A dilute three-dimensional Bose gas with a hard core and three repulsive steps

Spinless bosons fill space, with ħ = mass = 1 and a pair potential v(r) that is infinite for r < 0.1, 100 up to r = 0.5, 25 up to r = 0.7, 4 up to r = 1 and 0 beyond. We bound the ground-state energy per particle, e, in the thermodynamic limit, at the densities n = 0.0002, n = 2×10⁻⁷, n = 2×10⁻¹² and n = 5×10⁻¹⁶.

Bounds on e are rounded outwards (lower ones down, upper ones up), and the gaps between them come from the printed numbers. Each k² is rounded down.

Solve ∇²f = vf outwards, with sinh(κr)/r and cosh(κr)/r, κ = √v: κ = 10 gives f′/f = 8.007 at r = 0.5, κ = 5 gives f′/f = 4.044 at r = 0.7 and κ = 2 gives f′/f = 1.651 at r = 1. Matching 1 − a/r gives the scattering length a = 1.651/2.651 = 0.6228. Energies marked * are in units of the dilute limit, 2πna.

Dyson's lemma. If −∇²f + vf = k²f has f > 0 and f′ ≥ 0 up to R, then integrating along rays in the other particles' Voronoi cells gives H ≥ k²X/2, where X counts the particles with a neighbour within R. The others form a packing, so their share is at most √2/(nR³) (Hales), and e ≥ k²(1 − share)/2.

From above, take such an f with f′(b) just above 0, scaled to 1 from b on. Its product over pairs has e = (n/2)∫g(v − ½∇²ln f) (Jackson–Feenberg). The bracket is nonnegative, and as f ≤ 1 the pair distribution obeys g ≤ f²/(1 − h)², with h = n∫(1 − f²). So e ≤ e₂/(1 − h)², where e₂ = (n/2)∫(f′² + vf²).

Quantity | n = 0.0002 | n = 2×10⁻⁷ | n = 2×10⁻¹² | n = 5×10⁻¹⁶
na³ | 0.0000483 | 4.83×10⁻⁸ | 4.83×10⁻¹³ | 1.21×10⁻¹⁶
R | 24 | 230 | 12000 | 190000
k² | 0.000141 | 1.54×10⁻⁷ | 1.08×10⁻¹² | 2.72×10⁻¹⁶
packed share | 0.5115 | 0.581 | 0.409 | 0.412
e* ≥ | 0.0440 | 0.0412 | 0.0407 | 0.0408
b | 8 | 80 | 4000 | 60000
h | 0.02086 | 0.00201 | 0.0000501 | 2.82×10⁻⁶
e₂* | 1.10149 | 1.0094 | 1.00019 | 1.0000
e* ≤ | 1.1490 | 1.0135 | 1.0003 | 1.0001

Cells (Lieb–Yngvason). In Neumann cells of side ℓ, keep a share η of the kinetic energy, with gap Δ = ηπ²/(2ℓ²), and turn the rest into UX, with U = (1 − η)k²/2. In the constant state |0⟩ of p particles, let q be the chance that a pair is within R, and q₀ ≤ 1 its value without walls. Then ⟨X⟩ ≥ x = p(q/q₀)(1 − (1 − q₀)^(p−1)), and counting pairs gives ⟨X²⟩/⟨X⟩ ≤ w = min(p, p(p − 1)q[2 + (p − 2)(4q₀ + (p − 3)q)]/x). Since X ≥ X|0⟩⟨0|X/⟨X⟩, the cell's energy Eₚ is at least the smaller root of E² − (Δ + Uw)E + ΔUx, and E₁ = 0. If Eₚ ≥ μp − c up to a p at which Eₚ ≥ μp, superadditivity extends that to all p, and e ≥ μ − c/(nℓ³). The tables show a few p, and their x, w and Eₚ* use unrounded inputs.

n = 0.0002: ℓ = 22, R = 9.1, k² = 0.00281 and η = 0.4 give Δ* = 5.21, U* = 1.08 and q = 0.1770. Take μ* = 0.2760.
p | 2 | 4 | 6
x | 0.3541 | 1.557 | 2.966
w | 2.000 | 4.000 | 6.000
Eₚ* | 0.2805 | 1.029 | 1.663
Eₚ* − μ*p | −0.2715 | −0.075 | 0.007
The worst of all p ≤ 6 is p = 1, so e* ≥ 0.2760 − 0.276/2.1296, which certifies 0.146.

n = 2×10⁻⁷: ℓ = 270, R = 72, k² = 0.00000508 and η = 0.29 give Δ* = 25.1, U* = 2.30 and q = 0.05770. Take μ* = 0.56349.
p | 2 | 4 | 10 | 16
x | 0.1154 | 0.6389 | 3.815 | 8.264
w | 2.000 | 2.981 | 10.00 | 16.00
Eₚ* | 0.22637 | 1.2007 | 5.1285 | 9.0249
Eₚ* − μ*p | −0.90061 | −1.05326 | −0.5064 | 0.00906
The worst of all p ≤ 16 is p = 4, so e* ≥ 0.56349 − 1.05326/3.9366, which certifies 0.295.

n = 2×10⁻¹²: ℓ = 21000, R = 2300, k² = 1.53×10⁻¹⁰ and η = 0.12 give Δ* = 172, U* = 8.60 and q = 0.004850. Take μ* = 1.214.
p | 2 | 9 | 18 | 36 | 54
x | 0.009700 | 0.3426 | 1.421 | 5.572 | 12.07
w | 2.000 | 2.404 | 3.674 | 8.982 | 18.41
Eₚ* | 0.07587 | 2.667 | 10.90 | 39.24 | 68.00
Eₚ* − μ*p | −2.35213 | −8.259 | −10.952 | −4.464 | 2.444
The worst of all p ≤ 54 is p = 18, so e* ≥ 1.214 − 10.952/18.522, which certifies 0.622.

n = 5×10⁻¹⁶: ℓ = 450000, R = 29000, k² = 7.66×10⁻¹⁴ and η = 0.06 give Δ* = 747, U* = 18.4 and q = 0.001042. Take μ* = 1.564.
p | 2 | 23 | 46 | 110 | 173
x | 0.002083 | 0.5209 | 2.104 | 11.76 | 28.20
w | 2.000 | 2.562 | 4.272 | 15.42 | 36.32
Eₚ* | 0.03653 | 9.121 | 36.65 | 193.0 | 371.4
Eₚ* − μ*p | −3.09147 | −26.851 | −35.294 | 20.96 | 100.828
The worst of all p ≤ 173 is p = 46, so e* ≥ 1.564 − 35.294/45.5625, which certifies 0.789.

Result | n = 0.0002 | n = 2×10⁻⁷ | n = 2×10⁻¹² | n = 5×10⁻¹⁶
e* ≥, cells reoptimized for Temple's Ux(Δ − Uw)/(Δ − Ux) | 0.116 | 0.259 | 0.613 | 0.786
best gap/upper bound | 87% | 71% | 38% | 21%